Delsarte–Yudin and Cohn–Woo three-point bounds for 11 particles on the sphere S² with the long-range repulsion −r

N = 11 classical particles lie on the unit sphere in ℝ³, and r is the chord between two. The energy E sums −r over all 55 pairs, and E₀ is its minimum.

Bounds are rounded outwards (lower ones down, upper ones up). The percentages that pairs and triples leave or close come from the printed bounds, and shares of the slack are rounded so that they add up.

With t = x·y = 1 − r²/2, a pair has f(t) = −(2 − 2t)^(1/2). The zonal polynomials of S² are P₁ = t, P₂ = (3t² − 1)/2, P₃ = (5t³ − 3t)/2, P₄ = (35t⁴ − 30t² + 3)/8, P₅ = (63t⁵ − 70t³ + 15t)/8, … By the addition theorem, each structure factor S_k = 1 + (2/11) Σ_pairs P_k(t) is a sum of squares. For h = Σ c_k P_k,
E = 60.5 c₀ − 5.5 h(1) + Σ_pairs (f − h) + 5.5 Σ_(k≥1) c_k S_k,
so E₀ ≥ 60.5 c₀ − 5.5 h(1) if h ≤ f and c₁, c₂, … ≥ 0.

Where should h touch f? The uniform moments are ⟨t^j⟩ = 0, 1/3, 0, 1/5, 0, … If S₁ to S_m vanished, a particle's 10 partners would have Σ t^j = 11⟨t^j⟩ − 1 = −1, 8/3, −1, 6/5, −1, … up to j = m. Rule m, the Gauss or Radau quadrature for these sums, puts w partners at each root t of a polynomial. As f's derivatives are nonnegative, its Hermite interpolant there is an h ≤ f. Each has c_k ≥ 0, and proves E₀ ≥ 5.5 Σ w f. The last column is the rule's own 1 + Σ w P_(m+1)(t), which no real configuration can make negative. All entries are calculated from the unrounded t and w.
m | polynomial | t (w) | f(t) | lower bound | S_(m+1)
1 | 10t + 1 | −1/10 (10) | −1.483 | −81.58 | −3.9
2 | (t + 1)(27t − 5) | −1 (2.41), 5/27 (7.59) | −2.000, −1.277 | −79.786 | −3.4
3 | 21t² + 6t − 5 | −0.651 (4.58), 0.366 (5.42) | −1.817, −1.126 | −79.3512 | −1.2
4 | (t + 1)(25t² + 2t − 5) | −1 (0.81), −0.489 (4.39), 0.409 (4.8) | −2.000, −1.726, −1.087 | −79.3019 | 0.92
At m = 5, 10t³ + 15t² − 3 has a root outside (−1, 1). Rule 4 has S₆ = 4.7, S₇ = −0.66, S₈ = 0.12, S₉ = 0.40, S₁₀ = 1.5. Imposing S_k ≥ 0 up to k = 18 gives −79.2997.

For an explicit h of degree 4, round the nodes to −1, −0.5, −0.5, 0.4, 0.4 (doubled where h is tangent). Calculated unrounded and shown to 6 decimals, f's divided differences are
order 0: −2, −1.732051, −1.732051, −1.095445, −1.095445
order 1: 0.535898, 0.57735, 0.70734, 0.912871
order 2: 0.082904, 0.144433, 0.228368
order 3: 0.043949, 0.093262
order 4: 0.035223
h = −2 + 0.535898(t + 1) + 0.082904(t + 1)(t + 0.5) + 0.043949(t + 1)(t + 0.5)² + 0.035223(t + 1)(t + 0.5)²(t − 0.4)
= −1.415185 + 0.706385t + 0.186653t² + 0.100306t³ + 0.035223t⁴
= −1.345923 + 0.766568 P₁ + 0.144563 P₂ + 0.040122 P₃ + 0.008051 P₄.
Here f − h = (t + 1)(t + 0.5)²(t − 0.4)² f⁽⁵⁾(ξ)/120 ≥ 0, h(1) = −0.38662 and E₀ ≥ −79.302.

Could real particles follow rule 4? Call its shells A, B, C. The polynomials ℓ_a = Σ ℓ_ak P_k that are 1 on shell a and 0 on the others are 0.1852 + 0.1111 P₁ + 0.9259 P₂, 0.1649 − 1.2879 P₁ − 1.4528 P₂, 0.6499 + 1.1768 P₁ + 0.5269 P₂. Sums of their products would be uniform averages, so a pair in shell c, at t, would carry 11 Σ ℓ_ak ℓ_bk P_k(t)/n_k − ℓ_a(1)δ_bc − ℓ_b(1)δ_ac triangles with the other sides a and b, where n_k = 1, 3, 5 counts harmonics. The table uses the unrounded t and ℓ, and takes each triangle on one of its sides.
ab on c | Gram determinant | count
AA on A | −4 | −0.226
AB on A | −2.217 | 0.477
AC on A | −0.349 | −0.436
BB on A | −0.956 | −1.14
BC on A | −0.006 | 5.052
CC on A | −0.669 | 0.179
BB on B | 0.049 | 1.82
BC on B | 0.55 | 1.781
CC on B | 0.263 | 2.077
CC on C | 0.635 | 1.864
The count is negative for AA on A, AC on A and BB on A. The count is positive, although a negative determinant forbids the triangle, for AB on A, BC on A and CC on A.

For three distinct particles x, y, z let u = x·y, v = x·z, p = y·z − uv and q = (1 − u²)(1 − v²). The zonal polynomials of the azimuths about x become Q₀ = 1, Q₁ = p, Q₂ = 2p² − q, Q₃ = 4p³ − 3pq, Q₄ = 8p⁴ − 8p²q + q², Q₅ = 16p⁵ − 20p³q + 5pq², … Averaged over triples, M_k[i, j] = 9⟨u^i v^j Q_k⟩ + ⟨u^(i+j) (1 − u²)^k⟩ is positive semidefinite, by the same addition theorem, and the Gram determinant requires q ≥ p². A semidefinite program adds this up to total degree D, and interval arithmetic verifies its bound.
D | moments | nearest shells t (w) with w > 0.06, uncertified | lower bound | seconds
8 | 40 | …, −0.95 (0.2), −0.64 (1.7), −0.39 (2.8), 0.16 (0.1), 0.42 (4.6) | −79.2969 | 0.3
10 | 66 | …, −0.7 (0.6), −0.46 (3.5), −0.03 (0.5), 0.4 (4), 0.52 (0.6) | −79.2915 | 0.3
12 | 101 | …, −0.55 (2), −0.36 (2), 0.23 (0.8), 0.43 (3.9), 0.62 (0.1) | −79.2882 | 0.7
14 | 146 | …, −0.67 (1.1), −0.44 (2.9), −0.14 (0.5), 0.34 (1.8), 0.46 (2.8) | −79.2866 | 4.0
16 | 203 | …, −0.48 (2.8), −0.29 (0.9), 0.21 (0.5), 0.39 (2.8), 0.5 (1.5) | −79.2859 | 23

The best of 1000 numerical descents has, numerically, the point group C2v and 5 kinds of site (4 + 2 + 2 + 2 + 1), with t from −0.999 to 0.535. Its verified energy gives −79.2859 ≤ E₀ ≤ −79.2747. Random positions average −73.333, so the correlation energy (the amount that the upper bound saves) is 5.942. Pairs alone leave 0.42% of the correlation energy. Triples close 11.2% of that at D = 8, 32.8% at D = 10, 46.0% at D = 12, 52.4% at D = 14 and 55.2% at D = 16, leaving 0.19%.

At D = 12 the gain over pairs (uncertified) falls to 6% without M₁, 30% without M₂, 47% without M₃ and 87% without M₄. It stays above 95% without any one of q ≥ p², M₀ and M₅. These tests don't cover the other constraints. At D = 16, S₁ to S₈ are 0, 0.00080, 0, 0.12, 1.2, 3.5, 0.28, 0.19 in the relaxed optimum (where 0 means under 10⁻⁴) and 7.4×10⁻⁷, 0.0016, 0.020, 0.14, 1.3, 3.2, 0.34, 0.25 in the trial. On the trial, the certificate's slack comes from M₂ (24%), M₄ (21%), M₃ (20%), penalized triangles (16%), M₀ (13%) and smaller terms (6%). No pair's slack can exceed the gap, so interval bounds on it show that a ground state has every r ≥ 0.29.